Sobolev-type inequalities for a Coulomb-plus-quadratic potential in three dimensions

(a) A particle in three dimensions has H = −∇² + V with V = r²/4 − 10/r (ħ²/2m = 1). E₀ is its lowest energy with angular momentum ℓ = 1. Bound E₀ from below by integrals over the classically allowed region.
(b) As in (a), with V = 2r² − 10/r.

Bounds are rounded outwards (lower ones down, upper ones up), and integrals are rounded up. Gaps and percentages come from the rounded numbers as printed.

(a) Writing ψ = rYf(r), with Y a spherical harmonic, makes f a radial function in 5 dimensions, with ∇²f = f″ + 4f′/r and weight r⁴.

On the line, a well −v binds with energy at most κ², where κ^(2p − 1) = Cₚ∫vᵖ, C₁ = 1/2, C₂ = 3/16 and C₃ = 5/36 (Keller's sharp form of Sobolev's inequality). In the variable ln r, H ≥ μ says that the well r²(μ − V) binds with κ ≤ 3/2. V increases, so for μ = V(R) it is enough that Cₚ∫r^(2p − 1)(μ − V)ᵖ dr over (0, R) is at most (3/2)^(2p − 1).

With r = Rs, μ − V = a(1 − s²) + b(1/s − 1), where a = R²/4 and b = 10/R. Let Iₚ = ∫r^(2p − 1)(μ − V)ᵖ over (0, R).

I₁ = R²(a/4 + b/2) = R⁴/16 + 5R. At R = 0.59, with each term rounded up, that is at most 0.008 + 2.95 = 2.958, within the allowed 3, so E₀ ≥ (1/4)·0.59² − 10/0.59 > −16.863.

I₂ = R⁴(a²/24 + ab/10 + b²/12) = R⁸/384 + R⁵/4 + 25R²/3. At R = 1.4, with each term rounded up, that is at most 0.04 + 1.35 + 16.34 = 17.73, within the allowed 18, so E₀ ≥ (1/4)·1.4² − 10/1.4 = −4657/700 > −6.653.

I₃ = R⁶(a³/120 + 11a²b/420 + 9ab²/280 + b³/60) = R¹²/7680 + 11R⁹/672 + 45R⁶/56 + 50R³/3. At R = 1.41, with each term rounded up, that is at most 0.01 + 0.37 + 6.32 + 46.73 = 53.43, within the allowed 2187/40, so E₀ ≥ (1/4)·1.41² − 10/1.41 > −6.596.

Upper bound. The mean energy of any trial state is at least E₀. The state f = e^(−ar) has ⟨rⁿ⁺¹⟩/⟨rⁿ⟩ = (n + 5)/(2a), and kinetic energy a². So ⟨H⟩ = a² + 15/(8a²) − 5a, which has a minimum near a = 2.61, and a = 8/3 gives E₀ ≤ 64/9 + 135/512 − 40/3 = −27457/4608 < −5.958.

So −6.596 ≤ E₀ ≤ −5.958, a gap of 9.4% of the kinetic energy (6.77). Numerically (uncertified) E₀ ≈ −5.9672. On the same scale the lower bounds −16.863, −6.653 and −6.596 miss it by 161%, 10% and 9.3%, and the upper by 0.14%.

(b) With r = Rs, μ − V = a(1 − s²) + b(1/s − 1), where a = 2R² and b = 10/R.

I₁ = R²(a/4 + b/2) = R⁴/2 + 5R. At R = 0.55, with each term rounded up, that is at most 0.046 + 2.75 = 2.796, within the allowed 3, so E₀ ≥ 2·0.55² − 10/0.55 = −38669/2200 > −17.577.

I₂ = R⁴(a²/24 + ab/10 + b²/12) = R⁸/6 + 2R⁵ + 25R²/3. At R = 1.2, with each term rounded up, that is at most 0.72 + 4.98 + 12 = 17.7, within the allowed 18, so E₀ ≥ 2·1.2² − 10/1.2 = −409/75 > −5.454.

I₃ = R⁶(a³/120 + 11a²b/420 + 9ab²/280 + b³/60) = R¹²/15 + 22R⁹/21 + 45R⁶/7 + 50R³/3. At R = 1.2, with each term rounded up, that is at most 0.6 + 5.41 + 19.2 + 28.8 = 54.01, within the allowed 2187/40, so E₀ ≥ 2·1.2² − 10/1.2 = −409/75 > −5.454.

Upper bound. The state f = e^(−ar) has ⟨rⁿ⁺¹⟩/⟨rⁿ⟩ = (n + 5)/(2a), and kinetic energy a². So ⟨H⟩ = a² + 15/a² − 5a, which has a minimum near a = 3.04, and a = 3 gives E₀ ≤ 9 + 5/3 − 15 = −13/3 < −4.333.

A more flexible state does better. Take f = (1 + 3r)φ with φ = e^(−4r), so that f′/φ = −12r − 1. Averaging over the normalized φ², ⟨rⁿ⁺¹⟩/⟨rⁿ⟩ = (n + 5)/8, so ⟨1/r⟩ = 2, ⟨r⟩ = 5/8, ⟨r²⟩ = 15/32, ⟨r³⟩ = 105/256 and ⟨r⁴⟩ = 105/256. Then
  norm = ⟨9r² + 6r + 1⟩ = 135/32 + 15/4 + 1 = 287/32
  kinetic = ⟨144r² + 24r + 1⟩ = 135/2 + 15 + 1 = 167/2
  potential = ⟨18r⁴ + 12r³ + 2r² − 90r − 60 − 10/r⟩ = 945/128 + 315/64 + 15/16 − 225/4 − 60 − 20 = −15745/128
and E₀ ≤ (167/2 − 15745/128)/(287/32) = −5057/1148 < −4.405.

So −5.454 ≤ E₀ ≤ −4.405, a gap of 12% of the kinetic energy (8.99). Numerically (uncertified) E₀ ≈ −4.4258. On the same scale the lower bounds −17.577, −5.454 and −5.454 miss it by 146%, 11% and 11%, and the upper bounds −4.333 and −4.405 by 1.0% and 0.23%.